Sharing the field among bonds: the XYZ model in a field on an open chain of six sites

Each site has a spin ½ with Pauli matrices X, Y, Z, and a string is a product of these. Enclose the lowest eigenvalue E₀ of
  (a) H = −9X₁X₂ − 4Y₁Y₂ − 8X₂X₃ − 3Y₂Y₃ + Z₂Z₃ − 7X₃X₄ − 2Y₃Y₄ + 2Z₃Z₄ − 8X₄X₅ − 3Y₄Y₅ + Z₄Z₅ − 9X₅X₆ − 4Y₅Y₆ − 6Z₁ − 12Z₂ − 12Z₃ − 12Z₄ − 12Z₅ − 6Z₆
  (b) H = −9X₁X₂ − 3Y₁Y₂ − Z₁Z₂ − 3X₂X₃ + Z₂Z₃ − 5X₃X₄ − 2Y₃Y₄ − Z₃Z₄ − 3X₄X₅ + Z₄Z₅ − 9X₅X₆ − 3Y₅Y₆ − Z₅Z₆ − 4Z₁ − 6Z₂ − 4Z₃ − 4Z₄ − 6Z₅ − 4Z₆
  (c) H = −5X₁X₂ + Y₁Y₂ − Z₁Z₂ + 3X₂X₃ − Y₂Y₃ + 2Z₂Z₃ + 4X₃X₄ − Y₃Y₄ − Z₃Z₄ + 3X₄X₅ − Y₄Y₅ + 2Z₄Z₅ − 5X₅X₆ + Y₅Y₆ − Z₅Z₆ − 4Z₁ − 6Z₂ − 4Z₃ − 4Z₄ − 6Z₅ − 4Z₆
  (d) H = 4X₁X₂ − Y₁Y₂ − Z₁Z₂ − 4X₂X₃ − Y₂Y₃ − Z₂Z₃ + 4X₃X₄ − Y₃Y₄ + Z₃Z₄ − 4X₄X₅ − Y₄Y₅ − Z₄Z₅ + 4X₅X₆ − Y₅Y₆ − Z₅Z₆ − 4Z₁ − 2Z₂ − 2Z₃ − 2Z₄ − 2Z₅ − 4Z₆

Bounds are rounded outwards (lower ones down, upper ones up). Percentages come from the rounded numbers as printed.

(a) Giving each term its own lowest eigenvalue, E₀ ≥ −121. On one bond, ZZ = q = ±1 is conserved, so YY = −qXX and the second Z is q times the first. That leaves two anticommuting strings, so xXX + yYY + zZZ with fields −b and −b′ has the lowest level qz − √((x − qy)² + (b + qb′)²), listed below for q = 1 and then −1. Each site's field may be divided among its bonds so as to raise the total. Split H into the left sides of
  −9X₁X₂ − 4Y₁Y₂ − 6Z₁ − 6Z₂ ≥ min(−√(5² + 12²), −√(13² + 0²)) = −13
  −8X₂X₃ − 3Y₂Y₃ + Z₂Z₃ − 6Z₂ − 6Z₃ ≥ min(1 − √(5² + 12²), −1 − √(11² + 0²)) = −12
  −7X₃X₄ − 2Y₃Y₄ + 2Z₃Z₄ − 6Z₃ − 6Z₄ ≥ min(2 − √(5² + 12²), −2 − √(9² + 0²)) = −11
  −8X₄X₅ − 3Y₄Y₅ + Z₄Z₅ − 6Z₄ − 6Z₅ ≥ −12
  −9X₅X₆ − 4Y₅Y₆ − 6Z₅ − 6Z₆ ≥ −13
So E₀ ≥ −61.

Both values of q tie on every bond, as these fields are tuned to make a product state exact. With ⟨Z⟩ = 2/3 and ⟨X⟩ = √5/3 on every site, ⟨H⟩ = −41·(5/9) + 4·(4/9) − 60·(2/3) = −61. The bounds meet, so E₀ = −61.

(b) Term by term, E₀ ≥ −70. Split H into the left sides of
  −9X₁X₂ − 3Y₁Y₂ − Z₁Z₂ − 4Z₁ − 4Z₂ ≥ min(−1 − √(6² + 8²), 1 − √(12² + 0²)) = −11
  −3X₂X₃ + Z₂Z₃ − 2Z₂ − 2Z₃ ≥ min(1 − √(3² + 4²), −1 − √(3² + 0²)) = −4
  −5X₃X₄ − 2Y₃Y₄ − Z₃Z₄ − 2Z₃ − 2Z₄ ≥ min(−1 − √(3² + 4²), 1 − √(7² + 0²)) = −6
  −3X₄X₅ + Z₄Z₅ − 2Z₄ − 2Z₅ ≥ −4
  −9X₅X₆ − 3Y₅Y₆ − Z₅Z₆ − 4Z₅ − 4Z₆ ≥ −11
So E₀ ≥ −36.

With ⟨Z⟩ = 1/2 and ⟨X⟩ = √3/2 on every site, ⟨H⟩ = −29·(3/4) − 1/4 − 28·(1/2) = −36. The bounds meet, so E₀ = −36.

(c) Term by term, E₀ ≥ −60. Split H into the left sides of
  −5X₁X₂ + Y₁Y₂ − Z₁Z₂ − 4Z₁ − 3Z₂ ≥ min(−1 − √(6² + 7²), 1 − √(4² + 1²)) = −1 − √85
  3X₂X₃ − Y₂Y₃ + 2Z₂Z₃ − 3Z₂ − 2Z₃ ≥ min(2 − √(4² + 5²), −2 − √(2² + 1²)) = 2 − √41
  4X₃X₄ − Y₃Y₄ − Z₃Z₄ − 2Z₃ − 2Z₄ ≥ min(−1 − √(5² + 4²), 1 − √(3² + 0²)) = −1 − √41
  3X₄X₅ − Y₄Y₅ + 2Z₄Z₅ − 2Z₄ − 3Z₅ ≥ 2 − √41
  −5X₅X₆ + Y₅Y₆ − Z₅Z₆ − 3Z₅ − 4Z₆ ≥ −1 − √85
So E₀ ≥ 1 − 3√41 − 2√85 ≥ −36.6485.

For an upper bound, start from the state with Z₁ = Z₂ = Z₃Z₄ = Z₅ = Z₆ = 1, X₃X₄ = −1. With c = cos θ and s = sin θ, U = exp(iθG/2) has U†PU = cP + i·sPG if P anticommutes with G. Apply U in turn for
  G = Y₁X₂, c₁ = 15/17, s₁ = −8/17
  G = X₅Y₆, c₂ = 15/17, s₂ = −8/17
  G = Y₃X₄, c₃ = 4/5, s₃ = −3/5
  G = Z₃Y₄X₅, c₄ = 24/25, s₄ = 7/25
Only products of the fixed strings have nonzero means in the starting state, so ⟨X₁X₂⟩ = −s₁ = 8/17, ⟨Y₁Y₂⟩ = s₁ = −8/17, ⟨Z₁Z₂⟩ = 1, ⟨X₂X₃⟩ = ⟨Y₂Y₃⟩ = 0, ⟨Z₂Z₃⟩ = −c₁s₃ = 9/17, ⟨X₃X₄⟩ = −c₃ = −4/5, ⟨Y₃Y₄⟩ = c₃c₄ = 96/125, ⟨Z₃Z₄⟩ = ⟨Z₅Z₆⟩ = c₄ = 24/25, ⟨X₄X₅⟩ = −s₄ = −7/25, ⟨Y₄Y₅⟩ = −c₂s₃s₄ = 63/425, ⟨Z₄Z₅⟩ = −c₂s₃ = 9/17, ⟨X₅X₆⟩ = −s₂ = 8/17, ⟨Y₅Y₆⟩ = s₂c₄ = −192/425, ⟨Z₁⟩ = ⟨Z₂⟩ = c₁ = 15/17, ⟨Z₃⟩ = −s₃ = 3/5, ⟨Z₄⟩ = −s₃c₄ = 72/125, ⟨Z₅⟩ = c₂c₄ = 72/85, ⟨Z₆⟩ = c₂ = 15/17. This gives ⟨H⟩ = −5·(8/17) − 8/17 − 1 + 2·(9/17) + 4·(−4/5) − 96/125 − 24/25 + 3·(−7/25) − 63/425 + 2·(9/17) − 5·(8/17) − 192/425 − 24/25 − 4·(15/17) − 6·(15/17) − 4·(3/5) − 4·(72/125) − 6·(72/85) − 4·(15/17) ≤ −33.5261.

Hence −36.6485 ≤ E₀ ≤ −33.5261, a gap of 9.3% of the trial energy's depth below the spectrum's mean (at 0). Numerically (uncertified) E₀ ≈ −34.3332, so the lower bound has 74% of the slack.

(d) Term by term, E₀ ≥ −46. Split H into the left sides of
  4X₁X₂ − Y₁Y₂ − Z₁Z₂ − 4Z₁ + (1/2)Z₂ ≥ min(−1 − √(5² + (7/2)²), 1 − √(3² + (9/2)²)) = −1 − √149/2
  −4X₂X₃ − Y₂Y₃ − Z₂Z₃ − (5/2)Z₂ ≥ min(−1 − √(3² + (5/2)²), 1 − √(5² + (5/2)²)) = −1 − √61/2
  4X₃X₄ − Y₃Y₄ + Z₃Z₄ − 2Z₃ − (3/2)Z₄ ≥ min(1 − √(5² + (7/2)²), −1 − √(3² + (1/2)²)) = 1 − √149/2
  −4X₄X₅ − Y₄Y₅ − Z₄Z₅ − (1/2)Z₄ − 2Z₅ ≥ min(−1 − √(3² + (5/2)²), 1 − √(5² + (3/2)²)) = −1 − √61/2
  4X₅X₆ − Y₅Y₆ − Z₅Z₆ − 4Z₆ ≥ min(−1 − √(5² + 4²), 1 − √(3² + 4²)) = −1 − √41
So E₀ ≥ −3 − √41 − √61 − √149 ≥ −29.4200.

For an upper bound, take these blocks side by side (unnormalized, with Z = 1 on ↑):
  5|↑↑⟩ + 2|↑↓⟩ − |↓↑⟩ − 2|↓↓⟩ on sites 1 and 2, with ⟨Z₁⟩ = ⟨X₂⟩ = ⟨Z₁Z₂⟩ = 12/17, ⟨Y₂⟩ = 0, ⟨Z₂⟩ = 9/17, ⟨X₁X₂⟩ = −12/17, ⟨Y₁Y₂⟩ = 8/17
  6|↑↑⟩ − 4|↑↓⟩ + 4|↓↑⟩ − 3|↓↓⟩ on sites 3 and 4, with ⟨X₃⟩ = 72/77, ⟨Y₃⟩ = ⟨Y₄⟩ = 0, ⟨Z₃⟩ = ⟨Z₄⟩ = 27/77, ⟨X₄⟩ = −72/77, ⟨X₃X₄⟩ = −68/77, ⟨Y₃Y₄⟩ = 4/77, ⟨Z₃Z₄⟩ = 13/77
  5|↑↑⟩ + |↑↓⟩ − 2|↓↑⟩ − 2|↓↓⟩ on sites 5 and 6, with ⟨X₅⟩ = ⟨X₅X₆⟩ = −12/17, ⟨Y₅⟩ = 0, ⟨Z₅⟩ = 9/17, ⟨Z₆⟩ = ⟨Z₅Z₆⟩ = 12/17, ⟨Y₅Y₆⟩ = 8/17
A term's mean is the product of its parts' means in the blocks. This gives ⟨H⟩ = 4·(−12/17) − 8/17 − 12/17 − 4·(12/17)·(72/77) − (9/17)·(27/77) + 4·(−68/77) − 4/77 + 13/77 − 4·(−72/77)·(−12/17) − (27/77)·(9/17) + 4·(−12/17) − 8/17 − 12/17 − 4·(12/17) − 2·(9/17) − 2·(27/77) − 2·(27/77) − 2·(9/17) − 4·(12/17) ≤ −26.2345.

Hence −29.4200 ≤ E₀ ≤ −26.2345, a gap of 12% of the trial energy's depth below the spectrum's mean (at 0). Numerically E₀ ≈ −26.7428, so the lower bound has 84% of the slack.